Traces of powers of H for the XY model in a field on a triangle

Each site has a spin ½ with Pauli matrices X, Y, Z, and a string is a product of these. From symmetries and four moments of the spectrum, bound the lowest eigenvalue E₀ of
  (a) H = 2X₁X₂ − 2X₁X₃ − 2X₂X₃ + 3Y₁Y₂ + 2Y₁Y₃ + 2Y₂Y₃ − 5Z₁ − 5Z₂ − 2Z₃
  (b) H = −2X₁X₂ − 2X₁X₃ − 2X₂X₃ − 2Y₁Y₂ − 2Y₁Y₃ − 2Y₂Y₃ − 3Z₁ − 3Z₂ − 3Z₃

Bounds are rounded outwards (lower ones down, upper ones up). Percentages come from the rounded numbers as printed.

(a) Let τ be the trace divided by 8, which picks out the constant term. Then τ(H) = 0 and τ(H²) = 4 + 4 + 4 + 9 + 4 + 4 + 25 + 25 + 4 = 83. The commuting pairs give
  2(2X₁X₂)(−2X₁X₃) = −8X₂X₃
  2(2X₁X₂)(−2X₂X₃) = −8X₁X₃
  2(2X₁X₂)(3Y₁Y₂) = −12Z₁Z₂
  2(2X₁X₂)(−2Z₃) = −8X₁X₂Z₃
  2(−2X₁X₃)(−2X₂X₃) = 8X₁X₂
  2(−2X₁X₃)(2Y₁Y₃) = 8Z₁Z₃
  2(−2X₁X₃)(−5Z₂) = 20X₁Z₂X₃
  2(−2X₂X₃)(2Y₂Y₃) = 8Z₂Z₃
  2(−2X₂X₃)(−5Z₁) = 20Z₁X₂X₃
  2(3Y₁Y₂)(2Y₁Y₃) = 12Y₂Y₃
  2(3Y₁Y₂)(2Y₂Y₃) = 12Y₁Y₃
  2(3Y₁Y₂)(−2Z₃) = −12Y₁Y₂Z₃
  2(2Y₁Y₃)(2Y₂Y₃) = 8Y₁Y₂
  2(2Y₁Y₃)(−5Z₂) = −20Y₁Z₂Y₃
  2(2Y₂Y₃)(−5Z₁) = −20Z₁Y₂Y₃
  2(−5Z₁)(−5Z₂) = 50Z₁Z₂
  2(−5Z₁)(−2Z₃) = 20Z₁Z₃
  2(−5Z₂)(−2Z₃) = 20Z₂Z₃
so H² = 83 − 8X₂X₃ − 8X₁X₃ + 38Z₁Z₂ − 8X₁X₂Z₃ + 8X₁X₂ + 28Z₁Z₃ + 20X₁Z₂X₃ + 28Z₂Z₃ + 20Z₁X₂X₃ + 12Y₂Y₃ + 12Y₁Y₃ − 12Y₁Y₂Z₃ + 8Y₁Y₂ − 20Y₁Z₂Y₃ − 20Z₁Y₂Y₃. Pairing equal strings, τ(H³) = 2·8 − 2·(−8) − 2·(−8) + 3·8 + 2·12 + 2·12 = 120 and τ(H⁴) = 83² + 8² + 8² + 38² + 8² + 8² + 28² + 20² + 28² + 20² + 12² + 12² + 12² + 8² + 20² + 20² = 12253.

By Samuelson's inequality, a value taken by a fraction w of a list is within √(variance·(1/w − 1)) of its mean. With w = 1/8, E₀ ≥ −√(83·7) = −√581 ≥ −24.1040.

The same inequality holds for the spectrum of (H − 7/2)². For (H − a)², the mean is τ(H²) + a² and the variance is τ(H⁴) − τ(H²)² − 4aτ(H³) + 4a²τ(H²). Here the mean is 83 + 49/4 = 381/4 and the variance is 12253 − 6889 − 1680 + 4067 = 7751. So (E₀ − 7/2)² ≤ 381/4 + √(7751·7) = 381/4 + √54257, and E₀ ≥ −14.6158.

The best mixed state proportional to (H − b)² has as its energy the lower root of τ(H²)x² − τ(H³)x − τ(H²)². From 83x² − 120x − 6889 = 0, E₀ ≤ −8.4161. To do better, take the state (unnormalized, with Z = 1 on ↑):
  5|↑↑↑⟩ + |↑↓↓⟩ + |↓↑↓⟩ on sites 1, 2 and 3, with ⟨Z₁⟩ = ⟨Z₂⟩ = 25/27, ⟨Z₃⟩ = 23/27, ⟨X₁X₂⟩ = ⟨Y₁Y₂⟩ = 2/27, ⟨X₁X₃⟩ = ⟨X₂X₃⟩ = 10/27, ⟨Y₁Y₃⟩ = ⟨Y₂Y₃⟩ = −10/27
This gives ⟨H⟩ = 2·(2/27) − 2·(10/27) − 2·(10/27) + 3·(2/27) + 2·(−10/27) + 2·(−10/27) − 5·(25/27) − 5·(25/27) − 2·(23/27) = −122/9 ≤ −13.5555.

Hence −14.6158 ≤ E₀ ≤ −13.5555, a gap of 7.8% of the trial energy's depth below the spectrum's mean (at 0). Numerically (uncertified) E₀ ≈ −13.5997, so the lower bound has 96% of the slack.

(b) Here τ(H²) = 4 + 4 + 4 + 4 + 4 + 4 + 9 + 9 + 9 = 51. The commuting pairs give
  2(−2X₁X₂)(−2X₁X₃) = 8X₂X₃
  2(−2X₁X₂)(−2X₂X₃) = 8X₁X₃
  2(−2X₁X₂)(−2Y₁Y₂) = −8Z₁Z₂
  2(−2X₁X₂)(−3Z₃) = 12X₁X₂Z₃
  2(−2X₁X₃)(−2X₂X₃) = 8X₁X₂
  2(−2X₁X₃)(−2Y₁Y₃) = −8Z₁Z₃
  2(−2X₁X₃)(−3Z₂) = 12X₁Z₂X₃
  2(−2X₂X₃)(−2Y₂Y₃) = −8Z₂Z₃
  2(−2X₂X₃)(−3Z₁) = 12Z₁X₂X₃
  2(−2Y₁Y₂)(−2Y₁Y₃) = 8Y₂Y₃
  2(−2Y₁Y₂)(−2Y₂Y₃) = 8Y₁Y₃
  2(−2Y₁Y₂)(−3Z₃) = 12Y₁Y₂Z₃
  2(−2Y₁Y₃)(−2Y₂Y₃) = 8Y₁Y₂
  2(−2Y₁Y₃)(−3Z₂) = 12Y₁Z₂Y₃
  2(−2Y₂Y₃)(−3Z₁) = 12Z₁Y₂Y₃
  2(−3Z₁)(−3Z₂) = 18Z₁Z₂
  2(−3Z₁)(−3Z₃) = 18Z₁Z₃
  2(−3Z₂)(−3Z₃) = 18Z₂Z₃
so H² = 51 + 8X₂X₃ + 8X₁X₃ + 10Z₁Z₂ + 12X₁X₂Z₃ + 8X₁X₂ + 10Z₁Z₃ + 12X₁Z₂X₃ + 10Z₂Z₃ + 12Z₁X₂X₃ + 8Y₂Y₃ + 8Y₁Y₃ + 12Y₁Y₂Z₃ + 8Y₁Y₂ + 12Y₁Z₂Y₃ + 12Z₁Y₂Y₃. Pairing equal strings, τ(H³) = −2·8 − 2·8 − 2·8 − 2·8 − 2·8 − 2·8 = −96 and τ(H⁴) = 51² + 8² + 8² + 10² + 12² + 8² + 10² + 12² + 10² + 12² + 8² + 8² + 12² + 8² + 12² + 12² = 4149.

With w = 1/8, E₀ ≥ −√(51·7) = −√357 ≥ −18.8945.

The same inequality holds for the spectrum of (H − 3/2)². Here the mean is 51 + 9/4 = 213/4 and the variance is 4149 − 2601 + 576 + 459 = 2583. So (E₀ − 3/2)² ≤ 213/4 + √(2583·7) = 213/4 + 21√41, and E₀ ≥ −12.201.

From 51x² + 96x − 2601 = 0, E₀ ≤ −8.1443. To do better, take the state:
  |↑↑↓⟩ + |↑↓↑⟩ + |↓↑↑⟩ on sites 1, 2 and 3, with ⟨Z₁⟩ = ⟨Z₂⟩ = ⟨Z₃⟩ = 1/3, ⟨X₁X₂⟩ = ⟨X₁X₃⟩ = ⟨Y₁Y₂⟩ = ⟨Y₁Y₃⟩ = ⟨X₂X₃⟩ = ⟨Y₂Y₃⟩ = 2/3
This gives ⟨H⟩ = −2·(2/3) − 2·(2/3) − 2·(2/3) − 2·(2/3) − 2·(2/3) − 2·(2/3) − 3·(1/3) − 3·(1/3) − 3·(1/3) = −11.

Hence −12.201 ≤ E₀ ≤ −11, a gap of 11% of the trial energy's depth below the spectrum's mean (at 0). Numerically E₀ ≈ −11.0000, so the lower bound has all of the slack.